Casimir bounds for spins 2 on a 16-site fragment of the body-centred cubic lattice

All 16 sites have spin s = 2. H = Σ J Sᵢ·Sⱼ over 32 bonds:
J = 2 on 2–7, 3–7, 10–14, 10–15
J = 1 on 1–2, 1–3, 1–4, 1–5, 2–6, 2–9, 2–10, 3–8, 3–10, 3–11, 4–9, 4–10, 5–10, 5–11, 6–12, 6–14, 7–12, 7–13, 7–14, 7–15, 8–13, 8–15, 9–14, 11–15, 12–16, 13–16, 14–16, 15–16
Bound E₀, the lowest of its 1.5×10¹¹ energies, by splitting H into solvable pieces.

Bounds are rounded outwards (lower ones down, upper ones up). Gaps, the slack and its shares come from the printed numbers.

If H is a sum of pieces, E₀ is at least the sum of their lowest eigenvalues. S(A) sums the spins on the sites A, so S(A)² = Σ s(s+1) + 2Σ Sᵢ·Sⱼ. Two such spins of sizes a and b, coupled to c (written a ⊗ b → c), have S(A)·S(B) = [c(c+1) − a(a+1) − b(b+1)]/2. Images are under the 4 symmetries generated by (2 3)(4 5)(6 8)(9 11)(12 13)(14 15) and (1 16)(2 14)(3 15)(4 12)(5 13)(6 9)(7 10)(8 11).

Minimizing each bond, E₀ ≥ −28×2×(2 + 1) − 4×2×2×(2 + 1) = −216. That would need S₇·S(2,3,12,13,14,15) = −6×6 = −36, below its minimum −26.

A star is a site with some of its neighbours. A linear program shares the couplings among stars:
  S₂·S(1,6,7,9) ≥ −2×(8 + 1) = −18; likewise S₃·S(1,7,8,11), S₁₄·S(6,9,10,16) and S₁₅·S(8,10,11,16)
  S₇·S(2,3,14,15) ≥ −2×(8 + 1) = −18; likewise S₁₀·S(2,3,14,15)
  S₄·S(1,9,10) ≥ −2×(6 + 1) = −14; likewise S₅·S(1,10,11), S₁₂·S(6,7,16) and S₁₃·S(7,8,16)
Pairs in several pieces get their full J: 2×1 = 2 on 2–7 (and pairs equivalent by symmetry). So E₀ ≥ −4×18 − 2×18 − 4×14 = −164. Bicliques such as S(1,10)·S(2,3,4,5) gain nothing.

Any state's mean energy bounds E₀ from above. A collinear state with 2, 3, 4, 5, 12, 13, 14, 15 down satisfies every bond and gives −4×8 − 28×4 = −144. In a coupled state Sᵢ acts as gᵢS(A) (projection theorem), with g = 1 at first. Joining A to B adds the energy K times the product S(A)·S(B), where K = Σ J gᵢgⱼ over the bonds between them:
  Align S(1,6,7,8,9,11,16) to 14: g = 1/7.
  Align S(2,3,4,5,14,15) to 12: g = 1/6.
  Align S(12,13) to 4: g = 1/2.
  S(2,3,4,5,14,15) with S₁₀, 12 ⊗ 2 → 10: product (110 − 156 − 6)/2 = −26, K = 4×1×(1/6) + 2×2×(1/6) = 4/3, energy −104/3; g scales by (156 − 26)/110 = 13/11 and −2/11.
  S(2,3,4,5,10,14,15) with S(12,13), 10 ⊗ 4 → 14: product (210 − 110 − 20)/2 = 40, K = 0, energy 0; g scales by (110 + 40)/210 = 5/7 and 2/7.
  S(1,6,7,8,9,11,16) with S(2,3,4,5,10,12,13,14,15), 14 ⊗ 14 → 0: product (0 − 210 − 210)/2 = −210, K = 18×1×(65/462)×(1/7) + 6×1×(1/7)×(1/7) + 2×2×(65/462)×(1/7) = 83/147, energy −830/7.
So E₀ ≤ −104/3 − 830/7 = −3218/21, with S = 0.

method | certified E₀ | relative gap to −157.42
32 bonds | ≥ −216.00 | 37%
+ 272 stars | ≥ −164.00 | 4.2%
+ 77 bicliques | ≥ −164.00 | 4.2%
+ mixtures of S(A)², S(B)², S(A)·S(B) on pairs, ≤ 6 connected sites, stars or bicliques (2 s) | ≥ −164.00 | 4.2%
SDP, ⟨O†O⟩ ≥ 0 for O linear in the spins (37 moments, <0.1 s) | ≥ −216.01 | 37%
SDP, O quadratic (1931 moments, 7 s) | ≥ −157.62 | 0.13%
collinear | ≤ −144.00 | 8.5%
coupled | ≤ −153.23 | 2.7%
matrix-product state (80 multiplets kept, S = 0, 5 s) | ≤ −157.42 | 0

Uncertified ⟨Sᵢ·Sⱼ⟩, averaged over images, in the matrix-product state (coupled state in brackets): −4.24 (−4.22) on 1–2, −4.52 (−4.25) on 1–4, −4.35 (−4.22) on 2–6, −4.43 (−4.28) on 2–7, −4.36 (−4.22) on 2–9, −4.11 (−4.28) on 2–10, −4.72 (−4.25) on 4–9, −4.19 (−4.31) on 4–10. The last split's slack, −157.42 + 164 = 6.58, divides among its pieces by how far their means in that state (from unrounded correlations) exceed their minima:
piece | mean | minimum | share with images
S₂·S(1,6,7,9) | −17.386 | −18 | 37%
S₄·S(1,9,10) | −13.43 | −14 | 35%
S₇·S(2,3,14,15) | −17.08 | −18 | 28%